Barta's bound for the Heisenberg model on a 9-site fragment of the honeycomb lattice

For 9 spins 1/2, H = Σ Sᵢ·Sⱼ over 9 bonds: 1–2, 1–3, 2–4, 3–6, 4–5, 4–7, 5–8, 6–7, 8–9. Bound the lowest energy E with total Sᶻ = 1/2, and the step from E to the lowest energy with Sᶻ = 3/2.

Bounds are rounded outwards (lower ones down, upper ones up) unless marked “about”. Errors and the step's range come from the printed bounds.

Rotating the sublattice {1,4,6,8} by π about z (Marshall) makes every exchange element −1/2, so E ≥ min Hψ/ψ for any ψ > 0 on the 126 configurations with 4 spins down. By Lieb–Mattis the ground state has spin (5 − 4)/2 = 1/2, so E is its energy. If a counts antiparallel bonds, ψ = 1 has Hψ/ψ = 2.25 − a. As a is at most 9 and averages 9×2×4×5/(9×8) = 5, −6.75 ≤ E ≤ −2.750.

Take ψ = tᵃ with t = 1.42. Exchanging an antiparallel bond's spins adds −½t^(the change in a) to the diagonal energy. The worst configuration at each a:
a | configurations | down spins of the worst | Hψ/ψ
9 | 1 | {1,4,6,8} | −2.25 − ½(t⁻¹ + 5t⁻² + 3t⁻³) ≥ −4.366
8 | 3 | {2,3,7,8} | −1.75 − ½(1 + 3t⁻¹ + 4t⁻²) ≥ −4.299
7 | 14 | {2,4,6,8} | −1.25 − ½(t² + 1 + 3t⁻¹ + 2t⁻²) ≥ −4.311
6 | 30 | {1,5,6,8} | −0.75 − ½(t³ + t + 2 + 2t⁻²) ≥ −4.388
5 | 34 | {2,3,4,5} | −0.25 − ½(t³ + t² + 2 + t⁻²) ≥ −3.938
4 | 20 | {1,3,5,8} | 0.25 − ½(t³ + 2t² + t) ≥ −3.909
3 | 21 | {1,2,4,5} | 0.75 − ½(t³ + 2t²) ≥ −2.699
2 | 3 | {1,2,3,6} | 1.25 − ½(t³ + t²) ≥ −1.190
So E ≥ −4.388. Raising t worsens the row a = 6, and lowering it a = 9. Numerically, those values of a hold 24% and 22% of the true state's weight.

For comparison, H is the sum of the stars of 2 and 3 bonds around {1,4,6,8}, with the minima −(2 + 2)/4 and −(3 + 2)/4, so E ≥ −3×1 − 1.25 = −4.25.

The eigenvector certifies −3.97439 ≤ E ≤ −3.97438. Barta's and Rayleigh's bounds, each optimized, with parameters counted after symmetry and errors relative to that upper end:
  tᵃ (1 parameter): −4.378 (10%) and −3.807 (4.2%)
  a factor per bond and site (12 parameters): −4.134 (4.0%) and −3.891 (2.1%)
  + pairs at distance 2 (19 parameters): −4.067 (2.3%) and −3.964 (0.26%)
  + all pairs (23 parameters): −4.039 (1.6%) and −3.9692 (0.13%)
Rayleigh's best t is about 1.652, and at its unrounded value Barta's bound is about −5.6.

With 3 spins down, such functions give [−3.243, −3.1835]. So by them alone the step lies between −3.243 + 3.9692 = 0.7262 and −3.1835 + 4.039 = 0.8555. That sector's eigenvector certifies [−3.18647, −3.18646], and the two eigenvectors narrow the difference to [0.78791, 0.78793].